How small can Th²³⁺ be?

The thorium ion Th²³⁺ has 67 electrons and a fixed nucleus, with H = Σᵢ(−½∇ᵢ² − 90/rᵢ) + W (continuum, nonrelativistic, atomic units), where W sums 1/rᵢⱼ over 2211 pairs. What do bounds on energies prove about ⟨Σrᵢ⟩, ⟨Σrᵢ²⟩ and ⟨Σ1/rᵢ²⟩ in an exact ground state, of energy E?

Bounds are rounded outwards (lower ones down, upper ones up), as are the two percentages that pin ⟨Σ1/rᵢ²⟩. The gap and percentages come from the printed numbers.

The Hartree–Fock determinant [Kr] 4d¹⁰ 4f¹⁴ 5s² 5p⁵ ²P° gives E ≤ −24162. So for an observable A and any number t, a lower bound L on H + tA gives, in the ground state, t⟨A⟩ ≥ L − E ≥ L + 24162. Smearing the 67 electrons to Gaussians of width s lowers their repulsion, and their difference from a screening charge (charges q shaped like exp(−r²/a²)) has a positive Coulomb energy. Dropping that square gives Onsager's inequality W ≥ Σᵢu(rᵢ) − D, with u(r) = maxₛ[Σq erf(r/√(a² + s²))/r − 1/(√(2π)s)] and D = ΣΣqq′/√(π(a² + a′²)). That leaves independent electrons, whose lowest levels we add up. At t = 0, (q, a) = (3.2, 0.022), (12.6, 0.076), (27.5, 0.22), (23.3, 0.45) gives D ≤ 7931.68 (the unrounded sum of self-energies near 186, 833, 1371, 481 and cross terms near 575, 449, 187, 1680, 726, 1443). At a few radii, with one term for each Gaussian and the smeared electron's self-energy last, adding the terms as rounded:

r | best s | u(r) | screened charge 90 − ru
0.01 | 0.012 | 137 + 184 + 141 + 58 − 33 = 487 | 85.1
0.03 | 0.017 | 93 + 174 + 140 + 58 − 23 = 442 | 76.7
0.1 | 0.036 | 32.0 + 114.3 + 130.4 + 57.3 − 11.1 = 322.9 | 57.7
0.3 | 0.085 | 10.7 + 42.0 + 85.1 + 50.2 − 4.7 = 183.3 | 35.0
1 | 0.36 | 3.20 + 12.60 + 27.48 + 22.97 − 1.11 = 65.14 | 24.9

Lower bounds on the filled levels of −½∇² − 90/r + u are 1s² −3578.63, 2s² −640.04, 2p⁶ −621.34, 3s² −177.17, 3p⁶ −167.70, 3d¹⁰ −149.50, 4s² −59.75, 4p⁶ −55.30, 4d¹⁰ −46.86, 4f¹⁴ −35.18, 5s² −27.00, 5p⁵ −25.11, so E ≥ −16612.89 − 7931.68 ≥ −24545. That gap, 383 or 1.6% of the upper bound's size, gets divided by t, so t can't be small, while a large t distorts the atom.

The virial theorem puts the kinetic energy at T ≤ 24545. Hardy's inequality gives ⟨Σ1/rᵢ²⟩ ≤ 8T ≤ 196360. Filling oscillator shells, 2 × 1.5 + 6 × 2.5 + 12 × 3.5 + 20 × 4.5 + 27 × 5.5 = 298.5, gives ⟨Σrᵢ²⟩ ≥ 298.5²/2T ≥ 1.81. Filling hydrogenic ones gives ⟨Σ1/rᵢ⟩ ≤ 2√((2/2 + 8/8 + 18/18 + 32/32 + 7/50)T) ≤ 638, so ⟨Σrᵢ⟩ ≥ 67²/638 ≥ 7.0. Adding tA to the one-electron potential, and refitting the screening, gives, around the best t:

A | t | L | ⟨A⟩
Σ1/rᵢ² | −0.015 | −25236 | ≤ 71600
Σ1/rᵢ² | −0.03 | −26034 | ≤ 62400
Σ1/rᵢ² | −0.07 | −29043 | ≤ 69729
Σ1/rᵢ² | 0.03 | −23392 | ≥ 25666
Σ1/rᵢ² | 0.07 | −22177 | ≥ 28357
Σ1/rᵢ² | 0.15 | −20385 | ≥ 25180
Σrᵢ | 100 | −22750 | ≥ 14.1
Σrᵢ | 200 | −21141 | ≥ 15.1
Σrᵢ | 500 | −16935 | ≥ 14.4
Σrᵢ² | 150 | −23526 | ≥ 4.24
Σrᵢ² | 300 | −22756 | ≥ 4.68
Σrᵢ² | 700 | −21171 | ≥ 4.27

With the term 300r², (q, a) = (1.5, 0.015), (4.7, 0.041), (13, 0.097), (48, 0.26) gives D ≤ 9382.54 and, per electron, the lower bounds 1s² −3539.35, 2s² −604.13, 2p⁶ −585.20, 3s² −140.22, 3p⁶ −130.99, 3d¹⁰ −113.47, 4s² −6.73, 4p⁶ −2.79, 4d¹⁰ 4.09, 4f¹⁴ 11.73, 5g⁷ 64.52, so H + tA ≥ −13372.68 − 9382.54 ≥ −22756. Hence ⟨Σrᵢ²⟩ ≥ (−22756 + 24162)/300 ≥ 4.68. Compared with t = 0, this filling has 7 more in 5g, with 2 fewer in 5s and 5 fewer in 5p.

With the term 200r, (q, a) = (2, 0.017), (8, 0.054), (19.4, 0.14), (37.3, 0.29) gives D ≤ 9316.32 and, per electron, the lower bounds 1s² −3533.69, 2s² −590.20, 2p⁶ −572.70, 3s² −116.92, 3p⁶ −108.44, 3d¹⁰ −92.54, 4s² 20.86, 4p⁶ 24.66, 4d¹⁰ 31.39, 4f¹⁴ 39.26, 5s² 86.88, 5p⁵ 88.61, so H + tA ≥ −11823.83 − 9316.32 ≥ −21141. Hence ⟨Σrᵢ⟩ ≥ (−21141 + 24162)/200 ≥ 15.1.

The term −0.03/r² lowers the effective l of s states to √(¼ − 0.06) − ½ = −0.064. Then (q, a) = (2.1, 0.016), (8.3, 0.054), (20.1, 0.15), (35.5, 0.37) gives D ≤ 8030.97 and, per electron, the lower bounds 1s² −4135.17, 2s² −697.67, 2p⁶ −635.44, 3s² −189.97, 3p⁶ −170.52, 3d¹⁰ −150.52, 4s² −63.36, 4p⁶ −56.18, 4d¹⁰ −47.25, 4f¹⁴ −35.34, 5s² −28.37, 5p⁵ −25.68, so H + tA ≥ −18002.78 − 8030.97 ≥ −26034. Hence ⟨Σ1/rᵢ²⟩ ≤ (−26034 + 24162)/(−0.03) ≤ 62400.

For comparison, per electron in the determinant's (not canonical) orbitals:

subshell | ⟨1/r²⟩ | ⟨r⟩ | ⟨r²⟩
1s | 16034 | 0.0168 | 0.000377
2s | 1816 | 0.0703 | 0.00579
2p | 607 | 0.0593 | 0.00426
3s | 425 | 0.175 | 0.0349
3p | 142 | 0.166 | 0.0319
3d | 83.3 | 0.144 | 0.0242
4s | 116 | 0.373 | 0.157
4p | 38.5 | 0.373 | 0.157
4d | 21.6 | 0.370 | 0.156
4f | 13.2 | 0.355 | 0.147
5s | 34.1 | 0.730 | 0.592
5p | 11.3 | 0.751 | 0.627
sum over all 67 | 42866 | 20.2 | 9.73

So ⟨Σ1/rᵢ²⟩, of which 1s supplies 75%, is pinned between 66% and 146% of the determinant's value. The bound on ⟨Σrᵢ⟩ reaches 75% (from T alone, 35%), and that on ⟨Σrᵢ²⟩, of which 5p supplies 32%, reaches 48% (from T alone, 19%). Neither gets an upper bound, since for t < 0 the energy is unbounded below.